Positive operators on three qubits: is AB + BA ≥ 0?

X, Y, Z are Pauli matrices, and a string is a product of them. Show that A and B are nonnegative, and decide whether AB + BA ≥ 0, as it would be for numbers.
  (a) A = 5 − X₂ − 2Z₁X₃ − 2X₂X₃; B = 4 + Z₁X₃ − 2Z₃ − Y₁Y₃
  (b) A = 4 − 2X₂ − Z₁X₃ − X₂X₃; B = 8 + 3Z₁X₃ + 3Z₃ − 3Y₁Y₃
  (c) A = 6 − X₂ − 3Z₁X₃ − X₂X₃; B = 6 − Z₁X₃ − 4Z₃ + 2Y₁Y₃
  (d) A = 6 − 4X₂ − Z₁X₃ − X₂X₃; B = 7 − 3Z₁X₃ − 2Z₃ − 3Y₁Y₃

Bounds are rounded outwards (lower ones down, upper ones up).

(a) A sum Σ aP of mutually anticommuting strings squares to Σ a², so it is at least −√(Σ a²). Splitting the terms into such groups,
  −X₂ − 2Z₁X₃ − 2X₂X₃ ≥ −5 (term by term)
and A ≥ 0. Likewise
  −2Z₃ − Y₁Y₃ ≥ −√(4 + 1) = −√5
  Z₁X₃ ≥ −1
and B ≥ 3 − √5 ≥ 0.76. If A and B commuted, that would settle it. But AB − BA = −8iZ₁Y₃ − 8iX₂Y₃ + 4iY₁X₂Z₃.

Anticommuting pairs drop out of the symmetric product: AB + BA = 36 − 2Z₁X₂X₃ + 4X₂Z₃ + 2Y₁X₂Y₃ − 8X₂ + 4X₁Z₃ − 6Z₁X₃ − 4Z₁X₂ − 16X₂X₃ − 20Z₃ − 10Y₁Y₃. The question is whether M = AB + BA = 36 + 2H is nonnegative, where H = −Z₁X₂X₃ + 2X₂Z₃ + Y₁X₂Y₃ − 4X₂ + 2X₁Z₃ − 3Z₁X₃ − 2Z₁X₂ − 8X₂X₃ − 10Z₃ − 5Y₁Y₃.

Take these blocks side by side (unnormalized, with Z = 1 on ↑):
  6|↑↑⟩ + 3|↑↓⟩ − |↓↓⟩ on sites 1 and 3, with ⟨Z₁⟩ = 22/23, ⟨X₃⟩ = ⟨Z₁X₃⟩ = 18/23, ⟨Z₃⟩ = 13/23, ⟨X₁Z₃⟩ = 3/23, ⟨Y₁Y₃⟩ = 6/23
  |↑⟩ + |↓⟩ on site 2, with ⟨X₂⟩ = 1
A term's mean is the product of its parts' means in the blocks. This gives ⟨H⟩ = −18/23 + 2·(13/23) + 6/23 − 4 + 2·(3/23) − 3·(18/23) − 2·(22/23) − 8·(18/23) − 10·(13/23) − 5·(6/23) = −474/23 ≤ −20.6086. Then ⟨M⟩ = 36 + 2·(−474/23) = −120/23 ≤ −5.2173, so the inequality is false. M's least eigenvalue (uncertified) is about −5.376.

(b) Grouping the terms,
  −2X₂ − Z₁X₃ − X₂X₃ ≥ −4 (term by term)
and A ≥ 0. Likewise
  3Z₃ − 3Y₁Y₃ ≥ −√(9 + 9) = −3√2
  3Z₁X₃ ≥ −3
and B ≥ 5 − 3√2 ≥ 0.75. But AB − BA = 6iZ₁Y₃ + 6iX₂Y₃ + 6iY₁X₂Z₃.

Now AB + BA = 58 − 12Z₁X₂X₃ − 12X₂Z₃ + 12Y₁X₂Y₃ − 32X₂ + 6X₁Z₃ + 8Z₁X₃ − 6Z₁X₂ − 16X₂X₃ + 24Z₃ − 24Y₁Y₃. The question is whether M = AB + BA = 58 + 2H is nonnegative, where H = −6Z₁X₂X₃ − 6X₂Z₃ + 6Y₁X₂Y₃ − 16X₂ + 3X₁Z₃ + 4Z₁X₃ − 3Z₁X₂ − 8X₂X₃ + 12Z₃ − 12Y₁Y₃.

Take these blocks side by side:
  2|↑↑⟩ + 5|↑↓⟩ + |↓↑⟩ + |↓↓⟩ on sites 1 and 3, with ⟨Z₁⟩ = 27/31, ⟨X₃⟩ = 22/31, ⟨Z₃⟩ = −21/31, ⟨X₁Z₃⟩ = −6/31, ⟨Y₁Y₃⟩ = 6/31, ⟨Z₁X₃⟩ = 18/31
  |↑⟩ + |↓⟩ on site 2, with ⟨X₂⟩ = 1
This gives ⟨H⟩ = −6·(18/31) − 6·(−21/31) + 6·(6/31) − 16 + 3·(−6/31) + 4·(18/31) − 3·(27/31) − 8·(22/31) + 12·(−21/31) − 12·(6/31) = −969/31 ≤ −31.2580. Then ⟨M⟩ = 58 + 2·(−969/31) = −140/31 ≤ −4.5161, so the inequality is false. M's least eigenvalue is about −4.731.

(c) Grouping the terms,
  −X₂ − 3Z₁X₃ − X₂X₃ ≥ −5 (term by term)
and A ≥ 1. Likewise
  −4Z₃ + 2Y₁Y₃ ≥ −√(16 + 4) = −2√5
  −Z₁X₃ ≥ −1
and B ≥ 5 − 2√5 ≥ 0.52. But AB − BA = −24iZ₁Y₃ − 8iX₂Y₃ − 4iY₁X₂Z₃.

Now AB + BA = 78 + 2Z₁X₂X₃ + 8X₂Z₃ − 4Y₁X₂Y₃ − 12X₂ − 12X₁Z₃ − 48Z₁X₃ + 2Z₁X₂ − 12X₂X₃ − 48Z₃ + 24Y₁Y₃. The question is whether M = AB + BA = 78 + 2H is nonnegative, where H = Z₁X₂X₃ + 4X₂Z₃ − 2Y₁X₂Y₃ − 6X₂ − 6X₁Z₃ − 24Z₁X₃ + Z₁X₂ − 6X₂X₃ − 24Z₃ + 12Y₁Y₃.

Take these blocks side by side:
  6|↑↑⟩ + 3|↑↓⟩ − |↓↑⟩ + |↓↓⟩ on sites 1 and 3, with ⟨Z₁⟩ = 43/47, ⟨X₃⟩ = 34/47, ⟨Z₃⟩ = 27/47, ⟨X₁Z₃⟩ = ⟨Y₁Y₃⟩ = −18/47, ⟨Z₁X₃⟩ = 38/47
  |↑⟩ + |↓⟩ on site 2, with ⟨X₂⟩ = 1
This gives ⟨H⟩ = 38/47 + 4·(27/47) − 2·(−18/47) − 6 − 6·(−18/47) − 24·(38/47) + 43/47 − 6·(34/47) − 24·(27/47) + 12·(−18/47) = −1929/47 ≤ −41.0425. Then ⟨M⟩ = 78 + 2·(−1929/47) = −192/47 ≤ −4.0851, so the inequality is false. M's least eigenvalue is about −4.169.

(d) Grouping the terms,
  −4X₂ − Z₁X₃ − X₂X₃ ≥ −6 (term by term)
and A ≥ 0. Likewise
  −2Z₃ − 3Y₁Y₃ ≥ −√(4 + 9) = −√13
  −3Z₁X₃ ≥ −3
and B ≥ 4 − √13 ≥ 0.39. But AB − BA = −4iZ₁Y₃ − 4iX₂Y₃ + 6iY₁X₂Z₃.

Now AB + BA = 90 + 24Z₁X₂X₃ + 16X₂Z₃ + 24Y₁X₂Y₃ − 56X₂ + 6X₁Z₃ − 50Z₁X₃ + 6Z₁X₂ − 14X₂X₃ − 24Z₃ − 36Y₁Y₃. The question is whether M = AB + BA = 90 + 2H is nonnegative, where H = 12Z₁X₂X₃ + 8X₂Z₃ + 12Y₁X₂Y₃ − 28X₂ + 3X₁Z₃ − 25Z₁X₃ + 3Z₁X₂ − 7X₂X₃ − 12Z₃ − 18Y₁Y₃.

Take these blocks side by side:
  4|↑↑⟩ + 3|↑↓⟩ + |↓↑⟩ − |↓↓⟩ on sites 1 and 3, with ⟨Z₁⟩ = 23/27, ⟨X₃⟩ = 22/27, ⟨Z₃⟩ = 7/27, ⟨X₁Z₃⟩ = ⟨Y₁Y₃⟩ = 14/27, ⟨Z₁X₃⟩ = 26/27
  |↑⟩ + |↓⟩ on site 2, with ⟨X₂⟩ = 1
This gives ⟨H⟩ = 12·(26/27) + 8·(7/27) + 12·(14/27) − 28 + 3·(14/27) − 25·(26/27) + 3·(23/27) − 7·(22/27) − 12·(7/27) − 18·(14/27) = −1249/27 ≤ −46.2592. Then ⟨M⟩ = 90 + 2·(−1249/27) = −68/27 ≤ −2.5185, so the inequality is false. M's least eigenvalue is about −2.716.